Intermediate Hamiltonians for an exponential wall

In the continuum in three dimensions, H = −∇² + V(r) (ħ = 1, mass ½), with V(r) = 0.25e^r. Bound the lowest level E with ℓ = 2 and with ℓ = 3, by splitting off a solvable harmonic Hamiltonian H₀ and projecting the rest on N functions. Errors, in brackets, are relative to the kinetic energy.

Bounds are rounded outwards (lower ones down, upper ones up). Errors come from the printed numbers.

Write H = H₀ + W with W > 0. By Cauchy–Schwarz, W ≥ Σ|i⟩(B⁻¹)ᵢⱼ⟨j| for any N functions, where Bᵢⱼ = ⟨i|1/W|j⟩. Bazley takes H₀'s lowest eigenstates, so the levels are bounded below by those of an N×N matrix, but capped at the first level of H₀ that is left out. Ritz's upper bound uses ⟨i|W|j⟩ in place of B⁻¹. Integrals and eigenvalues are enclosed in interval arithmetic, and errors are measured from the middle of a validated node count's interval. The tables give that matrix's lowest eigenvalue (the lower end of its enclosure), the cap, and the resulting bounds.

For ℓ = 2, 4.9844689 < E < 4.9844690, with a kinetic energy near 2.70, and the next level is between 8.497964 and 8.497965, with a kinetic energy near 5.04. The base potential 0.25 + 0.36r² leaves W = −0.25 − 0.36r² + 0.25e^r. H₀'s levels begin 4.45, 6.85 and 9.25, and its first two reduced radial functions are r³e^(−3r²/10) and (1 − 6r²/35)r³e^(−3r²/10). In the first, ⟨1/W⟩ ≈ 5.36711, whose inverse 0.186320 replaces ⟨W⟩ ≈ 0.831190. For N = 2, with normalized functions, B ≈ [[5.367114, 4.299566], [4.299566, 5.038919]] and B⁻¹ ≈ [[0.588784, −0.502392], [−0.502392, 0.627132]].
N | matrix's lowest | cap | lower | Ritz | lower, next level
1 | 4.636 | 6.85 | 4.63 (13%) | 5.29 (11%) | 6.85 (33%)
2 | 4.9393 | 9.25 | 4.939 (1.7%) | 4.9911 (0.25%) | 7.57 (18%)
3 | 4.9622 | 11.65 | 4.962 (0.83%) | 4.9884 (0.15%) | 8.35 (2.9%)
4 | 4.98343 | 14.05 | 4.9834 (0.040%) | 4.98540 (0.034%) | 8.421 (1.5%)
6 | 4.984237 | 18.85 | 4.98423 (0.0089%) | 4.984504 (0.0013%) | 8.4958 (0.043%)

Lowering the base to 0.36r² − 3.4 makes W more nearly constant, but lowers the caps. In its lowest state, ⟨1/W⟩ ≈ 0.2348837, whose inverse 4.25743 replaces ⟨W⟩ ≈ 4.48119. For N = 2, with normalized functions, B ≈ [[0.2348837, 0.03985967], [0.03985967, 0.1827686]] and B⁻¹ ≈ [[4.42105, −0.964178], [−0.964178, 5.68168]].
N | matrix's lowest | cap | lower | Ritz | lower, next level
1 | 5.0574 | 3.2 | 3.20 (66%) | 5.29 (11%) | 3.20 (105%)
2 | 4.98262 | 5.6 | 4.9826 (0.069%) | 4.9911 (0.25%) | 5.60 (57%)
3 | 4.98262 | 8 | 4.9826 (0.069%) | 4.9884 (0.15%) | 8.00 (9.9%)
4 | 4.984166 | 10.4 | 4.98416 (0.011%) | 4.98540 (0.034%) | 8.4939 (0.081%)
6 | 4.9844365 | 15.2 | 4.984436 (0.0012%) | 4.984504 (0.0013%) | 8.49723 (0.015%)
The cap sets the lower bound on E at N = 1.
The lowered base gives the better lower bound on E at N = 2, 3, 4 and 6.

For ℓ = 3, 6.5155905 < E < 6.5155906, with a kinetic energy near 3.66, and the next level is between 10.29000 and 10.29001, with a kinetic energy near 6.23. With the base 0.25 + 0.36r², H₀'s levels begin 5.65, 8.05 and 10.45, and its first two reduced radial functions are r⁴e^(−3r²/10) and (1 − 2r²/15)r⁴e^(−3r²/10). In the first, ⟨1/W⟩ ≈ 3.06890, whose inverse 0.325850 replaces ⟨W⟩ ≈ 1.48944. For N = 2, with normalized functions, B ≈ [[3.068899, 2.863184], [2.863184, 3.758216]] and B⁻¹ ≈ [[1.12664, −0.858330], [−0.858330, 0.919999]].
N | matrix's lowest | cap | lower | Ritz | lower, next level
1 | 5.976 | 8.05 | 5.97 (15%) | 7.14 (17%) | 8.05 (36%)
2 | 6.4807 | 10.45 | 6.480 (0.97%) | 6.548 (0.89%) | 9.26 (17%)
3 | 6.4808 | 12.85 | 6.480 (0.97%) | 6.5190 (0.093%) | 9.94 (5.6%)
4 | 6.5109999 | 61/4 | 6.5109 (0.13%) | 6.5180 (0.066%) | 10.226 (1.0%)
6 | 6.515228 | 20.05 | 6.51522 (0.010%) | 6.515618 (0.00075%) | 10.2810 (0.14%)

Lowering the base to 0.36r² − 3.4 makes W more nearly constant, but lowers the caps. In its lowest state, ⟨1/W⟩ ≈ 0.213578, whose inverse 4.68213 replaces ⟨W⟩ ≈ 5.13944. For N = 2, with normalized functions, B ≈ [[0.2135778, 0.04967649], [0.04967649, 0.1649833]] and B⁻¹ ≈ [[5.034735, −1.515959], [−1.515959, 6.517675]].
N | matrix's lowest | cap | lower | Ritz | lower, next level
1 | 6.682 | 4.4 | 4.40 (58%) | 7.14 (17%) | 4.40 (95%)
2 | 6.51299 | 6.8 | 6.5129 (0.074%) | 6.548 (0.89%) | 6.80 (56%)
3 | 6.51343 | 9.2 | 6.5134 (0.060%) | 6.5190 (0.093%) | 9.20 (17%)
4 | 6.514653 | 11.6 | 6.51465 (0.026%) | 6.5180 (0.066%) | 10.2843 (0.092%)
6 | 6.5155498 | 16.4 | 6.515549 (0.0011%) | 6.515618 (0.00075%) | 10.2878 (0.035%)
The cap sets the lower bound on E at N = 1.
The lowered base gives the better lower bound on E at N = 2, 3, 4 and 6.